Density-matrix bounds for AlNC as Al–N–C bends, (8e, 8o)

The model geometry is linear, with these bond lengths in Å: Al–N 1.87; C–N 1.18. From there the angle Al–N–C is set to θ = 90°, 105°, 120°, 135°, 150°, 165° and 180°. At each point H is the Coulomb Hamiltonian of 8 electrons in the 8 natural orbitals of a ¹A′ CASSCF/cc-pVDZ solution, with 9 inner orbitals (8 a′, 1 a″) kept full. This finite model is defined by its integrals in double precision, and its lower bounds say nothing about the continuum.

Orbitals at 165° (Cs labels; main atomic weights):
1 (a′): on C; C 2s 63%, C 2p 28%
2 (a′): in-plane π(C–N); N 2p 65%, C 2p 31%
3 (a″): π(C–N); N 2p 65%, C 2p 31%
4 (a′): on Al; Al 3s 82%, Al 3p 16%
5 (a″): Al 3pπ
6 (a′): Al 3p
7 (a′): in-plane π*(C–N); C 2p 59%, N 2p 34%
8 (a″): π*(C–N); C 2p 58%, N 2p 34%

E(θ) is H's lowest singlet eigenvalue, in millihartree (mEh) from −334.242 hartree. The correlation energy will mean its depth below the restricted Hartree–Fock solution of H that is reached from Φ, the closed-shell determinant of these orbitals with most weight in that state. How do the lower bounds hold up along this path, and do MP2 or coupled cluster fall below them?

Energy bounds are rounded outwards (lower ones down, upper ones up), and MP2, CCSD and CCSD(T) energies towards E. The bounds' gaps, and the percentages that follow, come from the printed numbers.

⟨H⟩ is linear in the one- and two-electron density matrices (the moments), so its minimum under conditions that every state obeys is a lower bound, here certified in interval arithmetic. The minimizing moments are called the optimum. With annihilators a, occupations n = a†a and their total N, ⟨B†B⟩ ≥ 0 for any linear combination B of monomials aa (D), a†a† (Q) or a†a (G). For aaa (T1) or a†aa (T2), the three-electron terms cancel in ⟨B†B + BB†⟩ ≥ 0. The moments are spin-invariant, and obey the sum rules ⟨X(N − 8)⟩ = ⟨XS_z⟩ = 0 for X = 1 or a†a.

Full CI gives the trial state Ψ (¹A′), which is numerically exact, so the gaps below are the lower bounds' own slack.
θ | natural occupations | weight of Φ | correlation energy | E ≤
90° | 1.99 1.95 1.95 1.88 0.07 0.07 0.06 0.05 | 0.89 | 106 | −84.304
105° | 1.99 1.95 1.95 1.88 0.06 0.06 0.05 0.05 | 0.89 | 104 | −93.015
120° | 1.99 1.95 1.95 1.88 0.06 0.06 0.05 0.05 | 0.89 | 103 | −98.014
135° | 1.99 1.95 1.95 1.88 0.06 0.06 0.05 0.05 | 0.89 | 103 | −101.083
150° | 1.99 1.95 1.95 1.88 0.06 0.06 0.05 0.05 | 0.89 | 103 | −102.976
165° | 1.98 1.95 1.95 1.88 0.06 0.06 0.05 0.05 | 0.89 | 103 | −104.024
180° | 1.98 1.95 1.95 1.88 0.06 0.06 0.05 0.05 | 0.89 | 103 | −104.362

Lower bounds, with each gap as a share of the correlation energy:
θ | DQ | DQG | DQG+T1 | DQG+T1+T2
90° | −760 (637%) | −96.41 (11%) | −88.41 (3.9%) | −84.999 (0.66%)
105° | −828 (707%) | −104.91 (11%) | −96.80 (3.6%) | −93.669 (0.63%)
120° | −887 (766%) | −109.85 (11%) | −101.65 (3.5%) | −98.653 (0.62%)
135° | −932 (807%) | −112.94 (12%) | −104.65 (3.5%) | −101.715 (0.61%)
150° | −962 (834%) | −114.72 (11%) | −106.44 (3.4%) | −103.604 (0.61%)
165° | −978 (849%) | −115.52 (11%) | −107.36 (3.2%) | −104.643 (0.60%)
180° | −982 (852%) | −115.68 (11%) | −107.63 (3.2%) | −104.975 (0.60%)
mean seconds | 0.2 | 0.3 | 0.8 | 6.2

Next is the DQG optimum, uncertified. An eigenvalue is the least value of a condition's mean square over B with coefficients of norm 1 (– if above −10⁻⁵).
θ | DQG gap | largest difference from Ψ's occupations | T1 eigenvalue | T2 eigenvalue | gap closed by T1
90° | 12.106 | 0.018 | −0.019 | −0.033 | 66%
105° | 11.895 | 0.017 | −0.021 | −0.040 | 68%
120° | 11.836 | 0.019 | −0.020 | −0.043 | 69%
135° | 11.857 | 0.019 | −0.021 | −0.043 | 70%
150° | 11.744 | 0.019 | −0.021 | −0.044 | 71%
165° | 11.496 | 0.018 | −0.022 | −0.046 | 71%
180° | 11.318 | 0.018 | −0.022 | −0.047 | 71%

At 90°, where the DQG gap is largest in mEh, Ψ has the leading weights |22220000⟩ 0.887, |22200200⟩ 0.027, |22201001⟩ 0.012 (digits are occupations of that point's natural orbitals, in order). The DQG optimum violates T2, for example on orbitals 3 [π(C–N)], 4 [on Al] and 6 [Al 3pπ]. Take B₁ = a†₆↓a₄↑a₃↑ and B₂ = a†₄↓a₆↑a₃↑ (braces are anticommutators).
rounded mean of | Ψ | DQG
{B₁†, B₁} = n₃↑n₄↑(1−n₆↓) + (1−n₃↑)(1−n₄↑)n₆↓ = n₆↓ + n₃↑n₄↑ − n₃↑n₆↓ − n₄↑n₆↓ | 0.915 | 0.946
{B₂†, B₂} = n₃↑(1−n₄↓)n₆↑ + (1−n₃↑)n₄↓(1−n₆↑) | 0.051 | 0.022
{B₁†, B₂} = −[n₃↑ + (1−n₃↑)]a†₄↑a†₄↓a₆↓a₆↑ = −a†₄↑a†₄↓a₆↓a₆↑ | 0.164 | 0.171
In the last column the cross term's size exceeds the Cauchy–Schwarz limit √(0.946×0.022) = 0.144. For B = B₁ − 5B₂, ⟨B†B + BB†⟩ = 0.946 + 25×0.022 − 10×0.171 = −0.214, against 0.550 in Ψ. Alone, this 2×2 block gives E ≥ −96.36, closing 0.4% of the gap.

That optimum also violates T1, for example on orbitals 3 [π(C–N)], 4 [on Al] and 6 [Al 3pπ]. Take B₁ = a₄↓a₄↑a₃↑ and B₂ = a₆↓a₆↑a₃↑.
rounded mean of | Ψ | DQG
{B₁†, B₁} = n₃↑n₄↑n₄↓ + (1−n₃↑)(1−n₄↑)(1−n₄↓) = 1 − n₃↑ − n₄↑ − n₄↓ + n₃↑n₄↑ + n₃↑n₄↓ + n₄↑n₄↓ | 0.915 | 0.948
{B₂†, B₂} = n₃↑n₆↑n₆↓ + (1−n₃↑)(1−n₆↑)(1−n₆↓) | 0.050 | 0.024
{B₁†, B₂} = [n₃↑ + (1−n₃↑)]a†₄↑a†₄↓a₆↓a₆↑ = a†₄↑a†₄↓a₆↓a₆↑ | −0.164 | −0.171
In the last column the cross term's size exceeds the Cauchy–Schwarz limit √(0.948×0.024) = 0.151. For B = B₁ + 5B₂, ⟨B†B + BB†⟩ = 0.948 + 25×0.024 − 10×0.171 = −0.162, against 0.525 in Ψ. Alone, this 2×2 block gives E ≥ −96.38, closing 0.2% of the gap.

At 165°, Ψ has the leading weights |22220000⟩ 0.887, |22200200⟩ 0.026, |22202000⟩ 0.026. The DQG optimum violates T2, for example on orbitals 3 [π(C–N)], 4 [on Al] and 5 [Al 3pπ]. Take B₁ = a†₅↓a₄↓a₃↑ and B₂ = a†₄↑a₅↑a₃↑.
rounded mean of | Ψ | DQG
{B₁†, B₁} = n₃↑n₄↓(1−n₅↓) + (1−n₃↑)(1−n₄↓)n₅↓ = n₅↓ + n₃↑n₄↓ − n₃↑n₅↓ − n₄↓n₅↓ | 0.915 | 0.944
{B₂†, B₂} = n₃↑(1−n₄↑)n₅↑ + (1−n₃↑)n₄↑(1−n₅↑) | 0.049 | 0.020
{B₁†, B₂} = [n₃↑ + (1−n₃↑)]a†₄↑a†₄↓a₅↓a₅↑ = a†₄↑a†₄↓a₅↓a₅↑ | −0.160 | −0.169
In the last column the cross term's size exceeds the Cauchy–Schwarz limit √(0.944×0.020) = 0.137. For B = B₁ + 5B₂, ⟨B†B + BB†⟩ = 0.944 + 25×0.020 − 10×0.169 = −0.246, against 0.540 in Ψ. Alone, this 2×2 block gives E ≥ −115.48, closing 0.3% of the gap.

That optimum also violates T1, for example on orbitals 4 [on Al], 5 [Al 3pπ], 6 [Al 3p] and 8 [π*(C–N)]. Take B₁ = a₈↑a₅↓a₅↑, B₂ = a₈↑a₆↓a₆↑ and B₃ = a₈↑a₄↓a₄↑.
rounded mean of | Ψ | DQG
{B₁†, B₁} = n₅↑n₅↓n₈↑ + (1−n₅↑)(1−n₅↓)(1−n₈↑) = 1 − n₅↑ − n₅↓ − n₈↑ + n₅↑n₅↓ + n₅↑n₈↑ + n₅↓n₈↑ | 0.942 | 0.965
{B₂†, B₂} = n₆↑n₆↓n₈↑ + (1−n₆↑)(1−n₆↓)(1−n₈↑) | 0.940 | 0.950
{B₃†, B₃} = n₄↑n₄↓n₈↑ + (1−n₄↑)(1−n₄↓)(1−n₈↑) | 0.082 | 0.050
{B₁†, B₂} = [n₈↑ + (1−n₈↑)]a†₅↑a†₅↓a₆↓a₆↑ = a†₅↑a†₅↓a₆↓a₆↑ | 0.028 | 0.029
{B₁†, B₃} = [n₈↑ + (1−n₈↑)]a†₅↑a†₅↓a₄↓a₄↑ = a†₅↑a†₅↓a₄↓a₄↑ | −0.160 | −0.169
{B₂†, B₃} = [n₈↑ + (1−n₈↑)]a†₆↑a†₆↓a₄↓a₄↑ = a†₆↑a†₆↓a₄↓a₄↑ | −0.161 | −0.171
For B = B₁ + B₂ + 5B₃, the last column gives ⟨B†B + BB†⟩ = 0.965 + 0.950 + 25×0.050 + 2×0.029 − 10×0.169 − 10×0.171 = −0.177, against 0.778 in Ψ. Alone, this 3×3 block gives E ≥ −115.50, closing 0.2% of the gap.

At 180°, Ψ has the leading weights |22220000⟩ 0.887, |22202000⟩ 0.026, |22200200⟩ 0.026. The DQG optimum violates T1, for example on orbitals 1 [on C], 2 [π(C–N)] and 7 [π*(C–N)]. Take B₁ = a₇↑a₁↓a₁↑ and B₂ = a₇↑a₂↓a₂↑.
rounded mean of | Ψ | DQG
{B₁†, B₁} = n₁↑n₁↓n₇↑ + (1−n₁↑)(1−n₁↓)(1−n₇↑) = 1 − n₁↑ − n₁↓ − n₇↑ + n₁↑n₁↓ + n₁↑n₇↑ + n₁↓n₇↑ | 0.028 | 0.024
{B₂†, B₂} = n₂↑n₂↓n₇↑ + (1−n₂↑)(1−n₂↓)(1−n₇↑) | 0.007 | −0.001
{B₁†, B₂} = [n₇↑ + (1−n₇↑)]a†₁↑a†₁↓a₂↓a₂↑ = a†₁↑a†₁↓a₂↓a₂↑ | 0.007 | 0.011
The last column's −0.001 for B₂ is already impossible, and the cross term makes it worse. For B = B₁ − 2B₂, ⟨B†B + BB†⟩ = 0.024 − 4×0.001 − 4×0.011 = −0.024, against 0.028 in Ψ. Alone, this 2×2 block, the better of two tried, gives E ≥ −115.46, closing 1.9% of the gap.

MP2, CCSD (iterated from the CISD amplitudes) and CCSD(T) are floating-point values for the same H, on the restricted Hartree–Fock solution that Φ relaxes to.
θ | HOMO–LUMO gap (hartree) | MP2 | CCSD | CCSD(T)
90° | 0.44 | −56.3 | −82.82 | −83.69
105° | 0.45 | −64.9 | −91.38 | −92.45
120° | 0.46 | −69.7 | −96.20 | −97.47
135° | 0.46 | −72.5 | −99.11 | −100.53
150° | 0.46 | −74.2 | −100.9 | −102.42
165° | 0.46 | −75.2 | −101.9 | −103.46
180° | 0.46 | −75.5 | −102.2 | −103.80
All the values shown lie above the upper bounds, and so above E.

One point's lower bound and another's upper bound enclose E(90°) − E(180°), which the trial energies put at 20.058.
conditions | at least | at most | width over that
DQG | −96.41 − (−104.362) = 7.952 | −84.304 − (−115.68) = 31.376 | 117%
DQG+T1 | −88.41 − (−104.362) = 15.952 | −84.304 − (−107.63) = 23.326 | 37%
DQG+T1+T2 | −84.999 − (−104.362) = 19.363 | −84.304 − (−104.975) = 20.671 | 6.5%
Even the last rung cannot show that 180° is lower than 165°.